Ground-state bootstrap of a soft mode with three components

On the whole of ℝ³, with ħ = 1, H = ½(p_x² + p_y² + p_z²) + V and
  V = 0.5(x² + y² + z²) − 0.25(x² + y² + z²)² + (x²y² + x²z² + y²z²) + 0.5(x² + y² + z²)³ + 0.5x².
Bound the ground energy E₀ on both sides.

Bounds, including derived ones, are rounded outwards (lower ones down, upper ones up). Widths and growth factors come from the printed numbers, and keep two significant digits.

Expanded, V = 0.5x⁶ + 1.5x⁴y² + 1.5x⁴z² + 1.5x²y⁴ + 3x²y²z² + 1.5x²z⁴ + 0.5y⁶ + 1.5y⁴z² + 1.5y²z⁴ + 0.5z⁶ − 0.25x⁴ + 0.5x²y² + 0.5x²z² − 0.25y⁴ + 0.5y²z² − 0.25z⁴ + x² + 0.5y² + 0.5z². The ground state is invariant under z → −z, y → −y, x → −x and (y, z) → (z, y). The partial derivatives of V are
  V_x = 3x⁵ + 6x³y² + 6x³z² + 3xy⁴ + 6xy²z² + 3xz⁴ − x³ + xy² + xz² + 2x
  V_y = 3x⁴y + 6x²y³ + 6x²yz² + 3y⁵ + 6y³z² + 3yz⁴ + x²y − y³ + yz² + y
  V_z = 3x⁴z + 6x²y²z + 6x²z³ + 3y⁴z + 6y²z³ + 3z⁵ + x²z + y²z − z³ + z
Stationarity, ⟨[H, O]⟩ = 0, gives
  O = xp_x: ⟨p_x²⟩ = 3⟨x⁶⟩ + 6⟨x⁴y²⟩ + 6⟨x⁴z²⟩ + 3⟨x²y⁴⟩ + 6⟨x²y²z²⟩ + 3⟨x²z⁴⟩ − ⟨x⁴⟩ + ⟨x²y²⟩ + ⟨x²z²⟩ + 2⟨x²⟩
  O = yp_y: ⟨p_y²⟩ = 3⟨x⁴y²⟩ + 6⟨x²y⁴⟩ + 6⟨x²y²z²⟩ + 3⟨y⁶⟩ + 6⟨y⁴z²⟩ + 3⟨y²z⁴⟩ + ⟨x²y²⟩ − ⟨y⁴⟩ + ⟨y²z²⟩ + ⟨y²⟩
So E₀ = ⟨ε⟩, with ε = 2x⁶ + 6x⁴y² + 6x⁴z² + 6x²y⁴ + 12x²y²z² + 6x²z⁴ + 2y⁶ + 6y⁴z² + 6y²z⁴ + 2z⁶ − 0.75x⁴ + 1.5x²y² + 1.5x²z² − 0.75y⁴ + 1.5y²z² − 0.75z⁴ + 2x² + y² + z².

Every state has ⟨O†O⟩ ≥ 0, and the ground state also has ⟨O†[H, O]⟩ ≥ 0, as O cannot lower its energy. For O = ∂_x + W, with a polynomial W, these are ⟨P⟩ ≥ 0 and ⟨N⟩ ≥ 0, where
  P = xV_x + W² − W_x, N = ½V_xx − 2WV_x + 0.5|∇W|², and likewise in the other variables.

From below:
  O = ∂_x + 1.9x + 0.35x³ + 0.55xy² + 0.55xz²: P₁ = 3.1225x⁶ + 6.385x⁴y² + 6.385x⁴z² + 3.3025x²y⁴ + 6.605x²y²z² + 3.3025x²z⁴ + 0.33x⁴ + 3.09x²y² + 3.09x²z² + 4.56x² − 0.55y² − 0.55z² − 1.9
  O = ∂_y + 1.6y + 0.66x²y + 0.42y³ + 0.65yz²: P₂ = 3.4356x⁴y² + 6.5544x²y⁴ + 6.858x²y²z² + 3.1764y⁶ + 6.546y⁴z² + 3.4225y²z⁴ + 3.112x²y² + 0.344y⁴ + 3.08y²z² − 0.66x² + 2.3y² − 0.65z² − 1.6
  O = ∂_z + 1.6z + 0.66x²z + 0.65y²z + 0.42z³: P₃ = 3.4356x⁴z² + 6.858x²y²z² + 6.5544x²z⁴ + 3.4225y⁴z² + 6.546y²z⁴ + 3.1764z⁶ + 3.112x²z² + 3.08y²z² + 0.344z⁴ − 0.66x² − 0.65y² + 2.3z² − 1.6
  ε − 0.49P₁ − 0.49P₂ − 0.49P₃ = 0.469975x⁶ + 1.187906x⁴y² + 1.187906x⁴z² + 1.170119x²y⁴ + 2.04271x²y²z² + 1.170119x²z⁴ + 0.443564y⁶ + 1.115435y⁴z² + 1.115435y²z⁴ + 0.443564z⁶ − 0.9117x⁴ − 1.53898x²y² − 1.53898x²z² − 0.91856y⁴ − 1.5184y²z² − 0.91856z⁴ + 0.4124x² + 0.461y² + 0.461z² + 2.499
This equals 2.467 + Σ vᵀGv, where the positive pivots of G's Gaussian elimination show that it is a sum of squares:
  v = (z², y², x², 1), G = [0.02984, 0.0238, 0.02671, −0.02675; 0.0238, 0.02984, 0.02671, −0.02675; 0.02671, 0.02671, 0.0297, −0.02955; −0.02675, −0.02675, −0.02955, 0.032], pivots ≈ 0.030, 0.011, 0.0031, 0.0026
  v = (xz², xy², x³, x), G = [0.376319, 0.295355, 0.356803, −0.3577; 0.295355, 0.376319, 0.356803, −0.3577; 0.356803, 0.356803, 0.469975, −0.4707; −0.3577, −0.3577, −0.4707, 0.4715], pivots ≈ 0.38, 0.14, 0.091, 7.2×10⁻⁵
  v = (yz², y³, x²y, y), G = [0.409835, 0.3528175, 0.363, −0.3915; 0.3528175, 0.443564, 0.3969, −0.4742; 0.363, 0.3969, 0.4743, −0.4385; −0.3915, −0.4742, −0.4385, 0.5145], pivots ≈ 0.41, 0.14, 0.10, 0.0052
  v = (z³, y²z, x²z, z), G = [0.443564, 0.3528, 0.3969, −0.4742; 0.3528, 0.4098, 0.363, −0.3915; 0.3969, 0.363, 0.4743, −0.4385; −0.4742, −0.3915, −0.4385, 0.5145], pivots ≈ 0.44, 0.13, 0.10, 0.0052
Hence E₀ ≥ 2.467.

From above:
  O = ∂_x + 3.4x − 0.2xy² − 0.2xz²: N₄ = 1.2x⁶y² + 1.2x⁶z² + 2.4x⁴y⁴ + 4.8x⁴y²z² + 2.4x⁴z⁴ + 1.2x²y⁶ + 3.6x²y⁴z² + 3.6x²y²z⁴ + 1.2x²z⁶ − 20.4x⁶ − 41.2x⁴y² − 41.2x⁴z² − 20x²y⁴ − 40x²y²z² − 20x²z⁴ + 14.3x⁴ + 3.08x²y² + 3.08x²z² + 1.52y⁴ + 3.04y²z² + 1.52z⁴ − 15.1x² − 0.18y² − 0.18z² + 6.78
  O = ∂_y + 3.1y + 0.2x²y: N₅ = −1.2x⁶y² − 2.4x⁴y⁴ − 2.4x⁴y²z² − 1.2x²y⁶ − 2.4x²y⁴z² − 1.2x²y²z⁴ − 19x⁴y² − 36.8x²y⁴ − 37.6x²y²z² − 18.6y⁶ − 37.2y⁴z² − 18.6y²z⁴ + 1.52x⁴ + 2.48x²y² + 3x²z² + 13.7y⁴ + 2.8y²z² + 1.5z⁴ + 1.12x² − 7.7y² + 0.5z² + 5.305
  O = ∂_z + 3.1z + 0.2x²z: N₆ = −1.2x⁶z² − 2.4x⁴y²z² − 2.4x⁴z⁴ − 1.2x²y⁴z² − 2.4x²y²z⁴ − 1.2x²z⁶ − 19x⁴z² − 37.6x²y²z² − 36.8x²z⁴ − 18.6y⁴z² − 37.2y²z⁴ − 18.6z⁶ + 1.52x⁴ + 3x²y² + 2.48x²z² + 1.5y⁴ + 2.8y²z² + 13.7z⁴ + 1.12x² + 0.5y² − 7.7z² + 5.305
  −ε − 0.16N₄ − 0.16N₅ − 0.16N₆ = 1.264x⁶ + 3.632x⁴y² + 3.632x⁴z² + 3.088x²y⁴ + 6.432x²y²z² + 3.088x²z⁴ + 0.976y⁶ + 2.928y⁴z² + 2.928y²z⁴ + 0.976z⁶ − 2.0244x⁴ − 2.8696x²y² − 2.8696x²z² − 1.9252y⁴ − 2.8824y²z² − 1.9252z⁴ + 0.0576x² + 0.1808y² + 0.1808z² − 2.7824
This equals −3.7 + Σ vᵀGv:
  v = (z², y², x², 1), G = [0.6148, 0.5388, 0.6552, −0.7446; 0.5388, 0.4748, 0.5652, −0.6546; 0.6552, 0.5652, 0.7756, −0.7862; −0.7446, −0.6546, −0.7862, 0.9176], pivots ≈ 0.61, 0.0026, 0.046, 0.014
  v = (x³, x), G = [1.264, −1.4; −1.4, 1.63], pivots ≈ 1.3, 0.079
  v = (y³, x²y, y), G = [0.976, 1.544, −1.2; 1.544, 3.632, −2; −1.2, −2, 1.49], pivots ≈ 0.98, 1.2, 0.0059
  v = (z³, y²z, x²z, z), G = [0.976, 1.464, 1.544, −1.27; 1.464, 2.928, 3.216, −1.98; 1.544, 3.216, 3.632, −2.09; −1.27, −1.98, −2.09, 1.67], pivots ≈ 0.98, 0.73, 0.083, 0.0082
Hence E₀ ≤ 3.7.

Give weight 1 to x, y and z and weight 3 to each momentum. Both conditions, for all O up to a total weight, and stationarity, for products of two such O, form a semidefinite program in the moments. Its least and greatest ⟨H⟩ bound E₀, and its duals are checked exactly. The width between the bounds is relative to the zero-point energy, E₀ − min V ≈ 2.59.

constraints | free moments | lower | upper | width | seconds
⟨V⟩ with position moments only | 12 | −0.0001 | none | — | 0.04
weight 3, without ⟨O†[H, O]⟩ ≥ 0 | 12 | 2.499 | none | — | 0.06
weight 3 (23 operators) | 16 | 2.499 | 3.17 | 0.26 | 0.1
weight 4 (47 operators) | 34 | 2.559 | 2.611 | 0.020 | 0.2
weight 5 (86 operators) | 59 | 2.5885 | 2.5914 | 0.0011 | 0.6
weight 6 (150 operators) | 93 | 2.589703 | 2.589819 | 4.5×10⁻⁵ | 1
weight 7 (249 operators) | 145 | 2.58974210 | 2.58974223 | 5.0×10⁻⁸ | 9

Trial states give E₀ ≤ 2.622 (Hartree product) and E₀ ≤ 2.58974221 (24 oscillator states a variable). The bootstrap's upper bound passes the first at weight 4.

With constraints left out at weight 5, each bound's distance from the opposite end of the best interval, [2.58974210, 2.58974221], grows by the factor in brackets:

restriction | lower | upper
momenta appear in no product | 2.5809 (×7.1) | 3.07 (×290)
no O above weight 3 mixes three variables | 2.5883 (×1.2) | 2.5935 (×2.3)
⟨O†O⟩ only without momenta | 1.81 (×630) | 2.75 (×97)
⟨O†O⟩ only to weight 4 | 2.562 (×22) | 2.610 (×12)
no O of weight 5 acts on y or z | 2.564 (×21) | 2.609 (×12)

The same constraints bound other means. The further columns are uncertified.

mean of | certified at weight 5 | a loose optimum at weight 3, without ⟨O†[H, O]⟩ ≥ 0 | Hartree product state
x² | [0.20970, 0.21050] | 0.2142 | 0.20
y² | [0.22862, 0.22952] | 0.23 | 0.22
x²y² | [0.04359, 0.04387] | 0.048 | 0.045
y²z² | [0.04696, 0.04739] | 0.052 | 0.049
x⁴ | [0.12382, 0.12458] | 0.1410 | 0.12
p_x² | [1.2154, 1.2178] | 1.17 | 1.23

The loose optimum has ⟨x⁴⟩/⟨x²⟩² = 3.07, while the true ratio is in [2.794, 2.834]. O = y − 0.1x²y − 0.08y³ − 0.1yz² has zero mean, ⟨O[H, O]⟩ ≤ 0.4113 and ⟨O²⟩ ≥ 0.1896, so E₁ − E₀ ≤ 2.170 (diagonalization gives 2.165). The harmonic approximation min V + ½Σω, with min V ≈ 0 and ω ≈ 1, 1, 1.41, gives 1.705, which is provably too low.